Casimir bounds for Mn₁₂ as a 12-site fragment of the triangular lattice

Sites 1, 3, 4, 9, 10, 12 are Mn³⁺ (s = 2); sites 2, 5, 6, 7, 8, 11 are Mn⁴⁺ (s = 3/2). H = Σ J Sᵢ·Sⱼ over 15 bonds (model values, cm⁻¹):
J = 30 on 1–2, 3–8, 4–5, 5–10, 8–9, 11–12
J = 20 on 2–5, 2–6, 5–6, 6–7, 7–8, 7–11, 8–11
J = −8 on 3–9, 4–10
Bound E₀, the lowest of its 6.4×10⁷ energies, by splitting H into solvable pieces.

Bounds are rounded outwards (lower ones down, upper ones up). Gaps, the slack and its shares come from the printed numbers.

If H is a sum of pieces, E₀ is at least the sum of their lowest eigenvalues. S(A) sums the spins on the sites A, so S(A)² = Σ s(s+1) + 2Σ Sᵢ·Sⱼ. Two such spins of sizes a and b, coupled to c (written a ⊗ b → c), have S(A)·S(B) = [c(c+1) − a(a+1) − b(b+1)]/2. Images are under the 8 symmetries generated by (4 10) and (1 12)(2 11)(3 4)(5 8)(6 7)(9 10).

Minimizing each bond, E₀ ≥ −6×30×(3/2)×(2 + 1) − 7×20×(3/2)×(3/2 + 1) − 2×8×2×2 = −1399. That would need S₅·S(2,4,6,10) = −2×3.75 − 2×4.5 = −16.5, below its minimum −12.

A star is a site with some of its neighbours. A linear program shares the couplings among stars:
  20 S₅·S(2,4,10) ≥ −20×(3/2)×(11/2 + 1) = −195; likewise S₈·S(3,9,11)
  10 S₅·S(4,6,10) ≥ −10×(3/2)×(11/2 + 1) = −97.5; likewise S₈·S(3,7,9)
  10 S₆·S(2,5,7) ≥ −10×(3/2)×(9/2 + 1) = −82.5; likewise S₇·S(6,8,11)
  10 S₂·S(1,6) ≥ −10×(3/2)×(7/2 + 1) = −67.5; likewise S₁₁·S(7,12)
  20 S₁·S₂ ≥ −20×(3/2)×(2 + 1) = −90; likewise S₁₁·S₁₂
  −8 S₃·S₉ ≥ −8×2×2 = −32; likewise S₄·S₁₀
Pairs in several pieces get their full J: 20 + 10 = 30 on 1–2, 3–8; 2×10 = 20 on 2–6, 5–6, 6–7 (and pairs equivalent by symmetry). So E₀ ≥ −2×195 − 2×97.5 − 2×82.5 − 2×67.5 − 2×90 − 2×32 = −1129. No weights do better: ⟨Sᵢ·Sⱼ⟩ = −4.5 on 1–2, 11–12; −2.25 on 2–5, 2–6, 5–6, 7–8, 7–11, 8–11; −3.75 on 3–8, 4–5, 5–10, 6–7, 8–9; 4 on 3–9, 4–10 obeys all such inequalities at this energy. But it makes S(2,5,6)² = 11.25 + 2×(−3×2.25) = −2.25, below its minimum 0.75.

Adding triangles:
  10 S(2,5,6)² ≥ 10×(1/2)×(3/2) = 7.5; likewise S(7,8,11)²
  30 S₅·S(4,10) ≥ −30×(3/2)×(4 + 1) = −225; likewise S₈·S(3,9)
  30 S₁·S₂ ≥ −30×(3/2)×(2 + 1) = −135; likewise S₁₁·S₁₂
  −8 S₃·S₉ ≥ −8×2×2 = −32; likewise S₄·S₁₀
  20 S₆·S₇ ≥ −20×(3/2)×(3/2 + 1) = −75
Subtract the squares' s(s+1) terms, 60×3.75 = 225. So E₀ ≥ 2×7.5 − 2×225 − 2×135 − 2×32 − 75 − 225 = −1069.

S(A)², S(B)² and S(A)·S(B) commute, so mixed pieces are solvable too, bonded or not:
  −2.2 S(2,6)·S(4,5,10) + 1.3 S(2,6)² + 0.6 S(4,5,10)² is least at 0 ⊗ 1/2 → 1/2: −2.2×0 + 1.3×0 + 0.6×0.75 = 0.45 [2 images]
  8.8 S₅·S(2,4,6,10) + 1.1 S(2,4,6,10)² is least at 3/2 ⊗ 6 → 9/2: 8.8×(−10.5) + 1.1×42 = −46.2 [2 images]
  −6.4 S(1,2)·S(5,6) + 6 S(1,2)² + 0.8 S(5,6)² is least at 1/2 ⊗ 2 → 5/2: −6.4×1 + 6×0.75 + 0.8×6 = 2.9 [2 images]
  18 S₂·S(1,5,6) + 3.2 S(1,5,6)² is least at 3/2 ⊗ 4 → 5/2: 18×(−7.5) + 3.2×20 = −71 [2 images]
  −1.8 S(2,11)·S(6,7) + 4.6 S(6,7)² is least at 3 ⊗ 0 → 3: −1.8×0 + 4.6×0 = 0
  5.4 S₆·S(2,5,7) + 0.9 S(2,5,7)² is least at 3/2 ⊗ 9/2 → 3: 5.4×(−8.25) + 0.9×24.75 = −22.275 [2 images]
  20 S₅·S(4,10) − 5.7 S(4,10)² is least at 3/2 ⊗ 4 → 5/2: 20×(−7.5) − 5.7×20 = −264 [2 images]
  −1.8 S₅·S₇ ≥ −1.8×(3/2)×(3/2) = −4.05; likewise S₆·S₈
Pairs in several pieces get their full J: 18 + 12 = 30 on 1–2; 6.4 − 6.4 = 0 on 1–5, 1–6; 2.2 − 2.2 = 0 on 2–4, 3–7; 18 + 8.8 + 1.8 − 2.2 − 6.4 = 20 on 2–5; 18 + 5.4 + 2.6 + 2.2 − 1.8 − 6.4 = 20 on 2–6; 1.8 − 1.8 = 0 on 2–7, 5–7; 20 + 8.8 + 1.2 = 30 on 3–8; 2.2 + 1.2 − 11.4 = −8 on 3–9; 8.8 + 6.4 + 5.4 + 1.6 − 2.2 = 20 on 5–6; 9.2 + 2×5.4 = 20 on 6–7 (and pairs equivalent by symmetry). Subtract the squares' s(s+1) terms, 53.4×3.75 + 2.4×6 = 214.65. So E₀ ≥ 2×0.45 − 2×46.2 + 2×2.9 − 2×71 − 2×22.275 − 2×264 − 2×4.05 − 214.65 = −1023.

Any state's mean energy bounds E₀ from above. A collinear state with 2, 3, 5, 7, 9, 11 down frustrates 2–5, 7–11 and gives −6×90 − 5×45 − 2×32 + 2×45 = −739. In a coupled state Sᵢ acts as gᵢS(A) (projection theorem), with g = 1 at first. Joining A to B adds the energy K times the product S(A)·S(B), where K = Σ J gᵢgⱼ over the bonds between them:
  Align S(3,7,9) to 11/2: g = 3/11 for s = 3/2 and 4/11 for s = 2, inner bonds −8×4 = −32.
  Align S(4,6,10) to 11/2: g = 3/11 for s = 3/2 and 4/11 for s = 2, inner bonds −8×4 = −32.
  S₁ with S₂, 2 ⊗ 3/2 → 1/2: product (0.75 − 6 − 3.75)/2 = −4.5, K = 30, energy −135; g scales by (6 − 4.5)/0.75 = 2 and −1.
  S₁₁ with S₁₂, 3/2 ⊗ 2 → 1/2: product (0.75 − 3.75 − 6)/2 = −4.5, K = 30, energy −135; g scales by (3.75 − 4.5)/0.75 = −1 and 2.
  S(4,6,10) with S₅, 11/2 ⊗ 3/2 → 4: product (20 − 35.75 − 3.75)/2 = −9.75, K = 2×30×(4/11) + 20×(3/11) = 300/11, energy −2925/11; g scales by (35.75 − 9.75)/20 = 13/10 and −3/10.
  S(1,2) with S(4,5,6,10), 1/2 ⊗ 4 → 9/2: product (24.75 − 0.75 − 20)/2 = 2, K = 20×(−1)×(−3/10) + 20×(−1)×(39/110) = −12/11, energy −24/11; g scales by (0.75 + 2)/24.75 = 1/9 and 8/9.
  S(1,2,4,5,6,10) with S(11,12), 9/2 ⊗ 1/2 → 4: product (20 − 24.75 − 0.75)/2 = −2.75, K = 0, energy 0; g scales by (24.75 − 2.75)/20 = 11/10 and −1/10.
  S(1,2,4,5,6,10,11,12) with S(3,7,9), 4 ⊗ 11/2 → 3/2: product (3.75 − 20 − 35.75)/2 = −26, K = 20×(3/11)×(26/75) + 20×(1/10)×(3/11) = 134/55, energy −3484/55; g scales by (20 − 26)/3.75 = −8/5 and 13/5.
  S(1…7,9,10,11,12) with S₈, 3/2 ⊗ 3/2 → 0: product (0 − 3.75 − 3.75)/2 = −3.75, K = 2×30×(52/55) + 20×(39/55) + 20×(−4/25) = 3724/55, energy −2793/11.
So E₀ ≤ −2×32 − 2×135 − 2925/11 − 24/11 − 3484/55 − 2793/11 = −50564/55, with S = 0.

method | certified E₀ | relative gap to −961.64
15 bonds | ≥ −1399.00 | 45%
+ 42 stars | ≥ −1129.00 | 17%
+ 4 triangles | ≥ −1069.00 | 11%
15 pieces as above | ≥ −1023.00 | 6.4%
best mixed pieces found on pairs, ≤ 6 connected sites, stars or bicliques (0.4 s) | ≥ −1020.37 | 6.1%
SDP, ⟨O†O⟩ ≥ 0 for O linear in the spins (26 moments, <0.1 s) | ≥ −1249.82 | 30%
SDP, O quadratic (654 moments, 0.7 s) | ≥ −970.55 | 0.93%
collinear | ≤ −739.00 | 23%
coupled | ≤ −919.34 | 4.4%
matrix-product state (80 multiplets kept, S = 0, 2 s) | ≤ −961.64 | 0

Uncertified ⟨Sᵢ·Sⱼ⟩, averaged over images, in the matrix-product state (coupled state in brackets): −4.31 (−4.50) on 1–2, −1.00 (0.60) on 2–5, −1.06 (−0.71) on 2–6, −3.67 (−3.55) on 3–8, 4.00 (4.00) on 3–9, −1.33 (−2.66) on 5–6, −3.14 (−2.46) on 6–7. The last split's slack, −961.64 + 1023 = 61.36, divides among its pieces by how far their means in that state (from unrounded correlations) exceed their minima:
piece | mean | minimum | share with images
18 S₂·S(1,5,6) + 3.2 S(1,5,6)² | −63.5 | −71 | 24%
−6.4 S(1,2)·S(5,6) + 6 S(1,2)² + 0.8 S(5,6)² | 7.4 | 2.9 | 15%
−2.2 S(2,6)·S(4,5,10) + 1.3 S(2,6)² + 0.6 S(4,5,10)² | 4.8 | 0.45 | 14%
5.4 S₆·S(2,5,7) + 0.9 S(2,5,7)² | −18.0 | −22.275 | 14%
−1.8 S(2,11)·S(6,7) + 4.6 S(6,7)² | 6.8 | 0 | 11%
20 S₅·S(4,10) − 5.7 S(4,10)² | −260.8 | −264 | 10%
−1.8 S₅·S₇ | −2.3 | −4.05 | 6%
8.8 S₅·S(2,4,6,10) + 1.1 S(2,4,6,10)² | −44.5 | −46.2 | 6%